Hydrogen near a hard wall

Let r₁ and r₂ be the distances from z = −1.5 and z = 1.5 on the axis. An electron is kept to z > 0, with ψ = 0 on the boundary and H = −½∇² − 1/r₂, in atomic units. Enclose E, the lowest level with L_z = 1, in the 3D continuum.

Bounds are rounded outwards (lower ones down, upper ones up), as are the least and greatest ratios before they are added. Gaps come from the printed numbers.

Removing the wall gives E ≥ −1/8. Moving it up to the nucleus instead gives E ≤ −1/18.

With ξ, η = (r₁ ± r₂)/3 and ψ = (x + iy) f(ξ)g(η), 2r₁r₂(H − ε)ψ/ψ = α(ξ) + β(η), where
  αf = (1 − ξ²)f″ − 4ξf′ − (4.5εξ² + 3ξ)f,
  βg = (η² − 1)g″ + 4ηg′ + (4.5εη² − 3η)g.
For positive f and g that vanish at the wall, min α + min β ≥ 0 proves E ≥ ε, and max α + max β ≤ 0 proves E ≤ ε, since (H − ε)ψ/ψ then has one sign (Barta). Write ε = −p²/4.5. Put t = (ξ − 1)/(ξ + 1) in f and η = 1 − t in g, with derivatives in t from now on. The form f = e^(−pξ)(ξ + 1)^σ u(t), with σ = 1.5/p − 2, keeps α bounded. When a quotient's numerator and denominator are expanded in t^j(1 − t)^(n − j), it is a weighted mean of the ratios of their coefficients.

At p = 0.586:
  85849αu = −(85849t − 171698t² + 85849t³)u″ − (171698 − 276824.056t − 96104t²)u′ − (122940.740796 + 74948t)u,
  u = 5 + t,
  α = (−786401.70398 − 220856.684796t + 21156t²)/[85849(5 + t)],
  with ratios −786401.70398/429245 ≈ −1.8321, −1793660.092756/944339 ≈ −1.8994, −986102.388776/515094 ≈ −1.9144.
  βg = −(2t − t²)g″ − (4 − 4t)g′ − (3.343396 − 3.686792t + 0.343396t²)g, and a finite β needs g″(1) = 0,
  g = (1 − t)(44 − 14t + 5t² + 2t⁴ − 2t⁵ + t⁶) = 44 − 58t + 19t² − 5t³ + 2t⁴ − 4t⁵ + 3t⁶ − t⁷,
  β = (84.890576 − 18.973608t − 1.441492t² − 64.758496t³ + 199.596228t⁴ − 189.939624t⁵ + 58.596228t⁶ + 4.373584t⁷ − 0.343396t⁸)/(44 − 14t + 5t² + 2t⁴ − 2t⁵ + t⁶),
  with ratios 84.890576/44 ≈ 1.9293, 660.151/338 ≈ 1.9531, 2242.67938/1139 ≈ 1.9690, 4282.01904/2200 ≈ 1.9464, 5132.445408/2667 ≈ 1.9244, 4021.826464/2080 ≈ 1.9336, 1995.637744/1020 ≈ 1.9565, 564/288 ≈ 1.9583, 72/36 ≈ 2.0000.
Since −1.915 + 1.924 > 0, E ≥ −0.07632.

At p = 0.58:
  841αu = −(841t − 1682t² + 841t³)u″ − (1682 − 2647.12t − 986t²)u′ − (1274.9676 + 782t)u,
  u = 4 + t,
  α = (−6781.8704 − 1755.8476t + 204t²)/[841(4 + t)],
  with ratios −6781.8704/3364 ≈ −2.016, −15319.5884/7569 ≈ −2.024, −8333.718/4205 ≈ −1.982.
  βg = −(2t − t²)g″ − (4 − 4t)g′ − (3.3364 − 3.6728t + 0.3364t²)g,
  g = (1 − t)(61 − 19t + 6t² + 2t³ − t⁵ + t⁶) = 61 − 80t + 25t² − 4t³ − 2t⁴ − t⁵ + 2t⁶ − t⁷,
  β = (116.4796 − 12.5676t − 64.322t² + 75.7556t³ + 63.3272t⁴ − 147.3364t⁵ + 62.9908t⁶ + 4.0092t⁷ − 0.3364t⁸)/(61 − 19t + 6t² + 2t³ − t⁵ + t⁶),
  with ratios 116.4796/61 ≈ 1.910, 919.2692/469 ≈ 1.960, 3109.1336/1581 ≈ 1.967, 5948.7616/3055 ≈ 1.947, 7190.9812/3705 ≈ 1.941, 5660.08/2890 ≈ 1.959, 2791.18/1417 ≈ 1.970, 778/400 ≈ 1.945, 98/50 ≈ 1.960.
Since −1.98 + 1.97 < 0, E ≤ −0.07475.

Polynomials fitted to flatten α and β do better, and are checked exactly. Numerical solutions guide the fits and each ε. The ranges are taken at ε ≈ E, and gaps are relative to the free level's binding 1/8.
degree | range of α | range of β | lower | upper | relative gap | seconds
2 | 2.3e-4 | 3.3 | −0.106 | −0.049 | 0.46 | 0.2
3 | 1.3e-5 | 0.62 | −0.0778 | −0.0693 | 0.068 | 0.1
4 | 1.1e-6 | 0.23 | −0.0771 | −0.0739 | 0.026 | 0.1
6 | 1.9e-8 | 0.011 | −0.07560 | −0.07544 | 0.0013 | 0.2
8 | 6.1e-10 | 4.9e-4 | −0.0755267 | −0.0755200 | 5.4e-5 | 0.2
11 | 7.1e-12 | 4.1e-6 | −0.075523433 | −0.075523376 | 4.6e-7 | 0.2
α and β approach the separation constants −1.949 and 1.949 (uncertified).

Varying the nucleus's z:
nucleus's z | lower | upper
1.05 | −0.06812 | −0.06811
1.35 | −0.07294 | −0.07293
1.5 | −0.07553 | −0.07552
2.1 | −0.08649 | −0.08648